Ground-state phase diagram of the Ising model on the centred rectangular lattice

The infinite centred rectangular lattice consists of the integer points (x, y) with x + y even, with metric R² = x² + 2y². Each site has a spin σ = ±1, and H = Σ J σᵢσⱼ + Σ Y σᵢσⱼσₖσₗ, counting each pair once, with couplings labelled by symmetry class. Y acts on every image of the rhombus (1,−1), (0,0), (2,0), (1,1) (1 per site).

class | R² | example | pairs per site
1 | 3 | (0,0) to (1,1) | 2
2 | 4 | (0,0) to (2,0) | 1
3 | 8 | (0,0) to (0,2) | 1

Bound the ground-state energy per site, E₀, for all real J₁, J₂, J₃ and Y.

With spatial averages C = ⟨σᵢσⱼ⟩ and U = ⟨σᵢσⱼσₖσₗ⟩, the energy per site is E = 2J₁C₁ + J₂C₂ + J₃C₃ + YU. An inequality that holds in every state of a small cluster can be averaged over all the cluster's symmetry images. That makes it a linear constraint on these moments in any configuration, periodic or not. Below, a, b, c, … are the values on a cluster's sites, in order, and brackets give the classes of their pairs.

On the rhombus a (1,−1), b (0,0), c (2,0), d (1,1), add these lines, whose means follow the arrows:
  −bc → −C₂
  −ad → −C₃
  abcd → U
Over 2⁴ states the least sum is −1, so L₁ = 1 − C₂ − C₃ + U ≥ 0.
On the sites of L₁, add:
  −bc → −C₂
  ad → C₃
  −abcd → −U
Over 2⁴ states the least sum is −1, so L₂ = 1 − C₂ + C₃ − U ≥ 0.
On the sites of L₁, add:
  bc → C₂
  −ad → −C₃
  −abcd → −U
Over 2⁴ states the least sum is −1, so L₃ = 1 + C₂ − C₃ − U ≥ 0.
On the rhombus a (1,−1), b (0,0), c (2,0), d (1,1) [ab, ac, bd, cd in class 1; bc in 2; ad in 3; abcd in U], ⟨(1−a)(1+b)(1+c)(1−d) + (1+a)(1−b)(1−c)(1+d)⟩ = 2 − 8C₁ + 2C₂ + 2C₃ + 2U, so L₄ = 1 − 4C₁ + C₂ + C₃ + U ≥ 0.
On the sites of L₄, ⟨(1−a)(1−b)(1−c)(1−d) + (1+a)(1+b)(1+c)(1+d)⟩ = 2 + 8C₁ + 2C₂ + 2C₃ + 2U, so L₅ = 1 + 4C₁ + C₂ + C₃ + U ≥ 0.

These enclose a polytope with 5 vertices. As E is linear, its least value at a vertex bounds E₀ from below.

vertex | k with Lₖ = 0 | C₁ | C₂ | C₃ | U | E
I | 1, 2, 3, 4 | 1 | 1 | 1 | 1 | 2J₁ + J₂ + J₃ + Y
II | 2, 3, 4, 5 | 0 | −1 | −1 | 1 | Y − J₂ − J₃
III | 1, 2, 3, 5 | −1 | 1 | 1 | 1 | J₂ + J₃ + Y − 2J₁
IV | 1, 2, 4, 5 | 0 | 1 | −1 | −1 | J₂ − J₃ − Y
V | 1, 3, 4, 5 | 0 | −1 | 1 | −1 | J₃ − J₂ − Y

Periodic structures realize these:
I: σ = +1 everywhere.
II: σ = −1 only where x − y ≡ 0 mod 4 (2-site cell).
III: σ = −1 only where x ≡ 0 mod 2 (2-site cell).
IV: σ = −1 only where y ≡ 0, 1 mod 4 (4-site cell).
V: σ = −1 only where x ≡ 0, 1 mod 4 (4-site cell).

As all 5 are realized, the bound is always exact. A realized vertex is a ground state wherever no adjacent vertex (in brackets) is lower, for example:
III: J₁ ≥ 0 (I), J₁ ≥ J₂ + J₃ (II), J₁ ≥ J₃ + Y (IV), J₁ ≥ J₂ + Y (V).
IV: J₁ + J₃ + Y ≥ 0 (I), Y ≥ J₂ (II), J₃ + Y ≥ J₁ (III), J₃ ≥ J₂ (V).
V: J₁ + J₂ + Y ≥ 0 (I), Y ≥ J₃ (II), J₂ + Y ≥ J₁ (III), J₂ ≥ J₃ (IV).

The last table starts from the box in which each moment has its own range, and admits the Lₖ by cluster size. It counts the region's vertices and those that a structure realizes. The searches whose results were kept took 0.06 s, with candidate clusters and inequalities already listed.

inequalities | vertices | realized | relative volume
none | 16 | 2 | 12.0
up to 4 sites | 5 | 5 | 1.00